Ground state of a quantum graph with one independent loop and five Dirichlet ends

The wires are AB, AC, AJ, BD, DE, DF, DG, GH, HI, IJ, IK, IL, LM, BO, GO, HO, JO, LO of length 1. On each, the Hamiltonian is −d²/dx². At an end marked O, ψ = 0. At the vertices A to M, ψ is continuous and its outgoing slopes add up to zero. Bound the lowest level λ₁.

Bounds are rounded outwards (lower ones down, upper ones up), and the tabulated energies are rounded up. Gaps come from the printed bounds.

The total length is 18, and cutting AC, DE, DF, IK or LM would isolate a part from O, so rearrangement onto an interval with one free end gives λ₁ ≥ π²/1296 ≥ 0.00761.

The torsion function w solves −w″ = 1. Its vertex values, named after the vertices, obey Σ(own − neighbour's)/ℓ = Σℓ/2, summed over a vertex's wires, of lengths ℓ:

6A − 2B − 2C − 2J = 3
−2A + 6B − 2D = 3
−2A + 2C = 1
−B + 4D − E − F − G = 2
−2D + 2E = 1
−2D + 2F = 1
−2D + 6G − 2H = 3
−2G + 6H − 2I = 3
−H + 4I − J − K − L = 2
−2A − 2I + 6J = 3
−2I + 2K = 1
−2I + 6L − 2M = 3
−2L + 2M = 1

So (A, B, C, D, E, F, G, H, I, J, K, L, M) = (1707, 1383, 1901, 1860, 2054, 2054, 1173, 1077, 1476, 1255, 1670, 1126, 1320)/388.

wire | ℓ | w, with x from the first end | maximum | ∫w | ∫w²
AB | 1 | 1707/388 − 65x/194 − x²/2 | 4.399 at A | 4.065 | 16.59
AC | 1 | 1707/388 + x − x²/2 | 4.899 at C | 4.733 | 22.42
AJ | 1 | 1707/388 − 129x/194 − x²/2 | 4.399 at A | 3.900 | 15.33
BD | 1 | 1383/388 + 671x/388 − x²/2 | 4.794 at D | 4.262 | 18.30
DE | 1 | 465/97 + x − x²/2 | 5.294 at E | 5.127 | 26.31
DF | 1 | 465/97 + x − x²/2 | 5.294 at F | 5.127 | 26.31
DG | 1 | 465/97 − 493x/388 − x²/2 | 4.794 at D | 3.992 | 16.20
GH | 1 | 1173/388 + 49x/194 − x²/2 | 3.055 at x = 49/194 | 2.983 | 8.90
HI | 1 | 1077/388 + 593x/388 − x²/2 | 3.804 at I | 3.373 | 11.47
IJ | 1 | 369/97 − 27x/388 − x²/2 | 3.804 at I | 3.603 | 13.01
IK | 1 | 369/97 + x − x²/2 | 4.304 at K | 4.137 | 17.14
IL | 1 | 369/97 − 39x/97 − x²/2 | 3.804 at I | 3.436 | 11.88
LM | 1 | 563/194 + x − x²/2 | 3.402 at M | 3.235 | 10.49
BO | 1 | 1383/388 − 1189x/388 − x²/2 | 3.564 at B | 1.866 | 4.54
GO | 1 | 1173/388 − 979x/388 − x²/2 | 3.023 at G | 1.595 | 3.31
HO | 1 | 1077/388 − 883x/388 − x²/2 | 2.776 at H | 1.471 | 2.81
JO | 1 | 1255/388 − 1061x/388 − x²/2 | 3.235 at J | 1.701 | 3.77
LO | 1 | 563/194 − 233x/97 − x²/2 | 2.902 at L | 1.534 | 3.06

For a positive function, the least value of −w″/w is a lower bound (Barta), so λ₁ ≥ 1/max w ≥ 0.1888. As a trial state, w gives λ₁ ≤ ∫w/∫w² ≈ 60.14/231.8, at most 0.2595.

Grounding one more vertex (ψ = 0 there) gives a lowest level of at most λ₂. The new torsion function peaks at 4.071 for A, 3.729 for B, 4.667 for C, 3.720 for D, 4.219 for E, 4.219 for F, 4.246 for G, 4.463 for H, 4.638 for I, 4.606 for J, 5.016 for K, 5.063 for L and 83/16 for M. With D grounded it has A = 501/164, B = 249/164, C = 583/164, E = 1/2, F = 1/2, G = 189/164, H = 321/164, I = 132/41, J = 425/164, K = 305/82, L = 107/41, M = 255/82 and peaks at K, so Barta gives λ₂ ≥ 0.268.

With more digits, the energy of w is 60.1418/231.815 ≈ 0.25944, and its variance is 18/231.815 − 0.25944² ≈ 0.01034. Temple's bound is 0.25944 − 0.01034/(0.268 − 0.25944), which leaves nothing. Each further step solves −v″ = w and replaces w by v. The table gives its energy and variance, and Temple's bound both with λ₂ ≥ 0.268 and with λ₂ ≥ 0.459, which an exact count of levels proves.

step | upper | variance | lower, with 0.268 | with 0.459 | smaller gap/upper | time so far
1 | 0.2595 | 0.01034 | no bound | 0.2076 | 20% | <1 ms
2 | 0.25371 | 0.000387 | 0.2266 | 0.2518 | 0.75% | 3 ms
3 | 0.252557 | 0.0001009 | 0.24602 | 0.25206 | 0.20% | 6 ms
4 | 0.252223 | 2.97×10⁻⁵ | 0.25034 | 0.25207 | 0.061% | 9 ms